Sharing the kinetic energy among the terms of the potential −4/√r + √r in four dimensions

In the continuum in four dimensions, H = −∇² + V(r) (ħ = 1, mass ½), with V(r) = −4/√r + √r. Bound the lowest level E for ℓ = 0, ℓ = 2 and ℓ = 4 by splitting H into two one-term problems. Errors, in brackets, are relative to the kinetic energy.

Bounds are rounded outwards (lower ones down, upper ones up), and the scaled levels ε are rounded down. Errors come from the printed numbers.

Give each term a share x of T = −∇². The lowest level of a sum is at least the sum of the lowest levels, which by scaling are 4^(4/3) ε/x^(1/3) for −4/√r and x^(1/5) ε for √r. Each ε is the level for coefficients of unit size. It depends on λ, where the centrifugal term is (λ² − ¼)/r². Validated node counts bound ε from below. The best shares make ⟨T⟩ equal in the pieces' own ground states. Next, λ²/r² can have its own shares y, so that a piece's kinetic part is proportional to x(−d²/dr² − 1/(4r²)) + yλ²/r², and its own λ is λ√(y/x). The best y make the pieces agree on ⟨1/r²⟩ too. Moments are uncertified, as is a piece's slack, which is its energy in the true state minus its lowest level. Errors are measured from the middle of the true level's interval.

For ℓ = 0, λ = 1, and the true level has −0.805844 < E < −0.805843, ⟨T⟩ ≈ 1.14 and ⟨1/r²⟩ ≈ 0.679. With ε = −0.34284 and 2.08626, equal shares give −2.743 + 1.816, or E ≥ −0.93 (11%), and ⟨T⟩ ≈ 1.83 and 0.726. Shares 0.714 and 0.286 give −2.43560 + 1.62421, or E ≥ −0.8114 (0.49%), with ⟨T⟩ ≈ 1.14 and 1.14, and ⟨1/r²⟩ ≈ 0.701 and 0.628. With both kinds of share:
term | x | y | own λ | ε | level | ⟨1/r²⟩ | share of slack
−4/√r | 0.65 | 0.757 | 1.0792 | −0.332125 | −2.43450 | 0.680 | 36%
√r | 0.35 | 0.243 | 0.83324 | 2.00709 | 1.62697 | 0.679 | 64%
This sums to E ≥ −0.8076 (0.15%), so y removes 68% of the error. The radial function exp(−½r/b) has ⟨H⟩ ≈ 0.25/b² − 2.21557/√b + 1.93862√b. At b = 0.468 that is 1.14143 − 3.23864 + 1.32622, so E ≤ −0.770 (3.1%). The radial function exp(−½(r/b)^1.3) has ⟨H⟩ ≈ 0.681672/b² − 2.856827/√b + 1.4821628√b. At b = 0.774 that is 1.137872 − 3.247233 + 1.303966, so E ≤ −0.80539 (0.040%).

For ℓ = 2, λ = 3, and the true level has 0.8469461 < E < 0.8469462, ⟨T⟩ ≈ 1.01 and ⟨1/r²⟩ ≈ 0.0911. With ε = −0.200595 and 2.81186, equal shares give −1.60476 + 2.44787, or E ≥ 0.8431 (0.38%), and ⟨T⟩ ≈ 1.07 and 0.979. Shares 0.521 and 0.479 give −1.58290 + 2.42695, or E ≥ 0.8440 (0.29%), with ⟨T⟩ ≈ 1.01 and 1.01, and ⟨1/r²⟩ ≈ 0.0933 and 0.0889. With both kinds of share:
term | x | y | own λ | ε | level | ⟨1/r²⟩
−4/√r | 0.42 | 0.545 | 3.4174 | −0.186509 | −1.581357 | 0.0910
√r | 0.58 | 0.455 | 2.6571 | 2.70747 | 2.428003 | 0.0911
This sums to E ≥ 0.84664 (0.030%), so y removes 90% of the error. The radial function r² exp(−½(r/b)^1.4) has ⟨H⟩ ≈ 1.2986423/b² − 2.244414/√b + 1.8262351√b. At b = 1.13 that is 1.0170274 − 2.1113671 + 1.9413145, so E ≤ 0.846975 (0.0029%).

For ℓ = 4, λ = 5, and the true level has 1.720288 < E < 1.720289, ⟨T⟩ ≈ 1.02 and ⟨1/r²⟩ ≈ 0.0357. With ε = −0.149577 and 3.33036, equal shares give −1.1966 + 2.8992, or E ≥ 1.702 (1.8%), and ⟨T⟩ ≈ 0.798 and 1.16. Shares 0.415 and 0.585 give −1.27329 + 2.99173, or E ≥ 1.7184 (0.19%), with ⟨T⟩ ≈ 1.02 and 1.02, and ⟨1/r²⟩ ≈ 0.0364 and 0.0353. With both kinds of share:
term | x | y | own λ | ε | level | ⟨1/r²⟩
−4/√r | 0.31 | 0.43 | 5.8888 | −0.13562 | −1.272379 | 0.0357
√r | 0.69 | 0.57 | 4.5445 | 3.22309 | 2.992556 | 0.0357
This sums to E ≥ 1.72017 (0.012%), so y removes 94% of the error. The radial function r⁴ exp(−½(r/b)^1.5) has ⟨H⟩ ≈ 2.219197/b² − 2.058386/√b + 1.97224√b. At b = 1.47 that is 1.026978 − 1.697728 + 2.391214, so E ≤ 1.72047 (0.018%).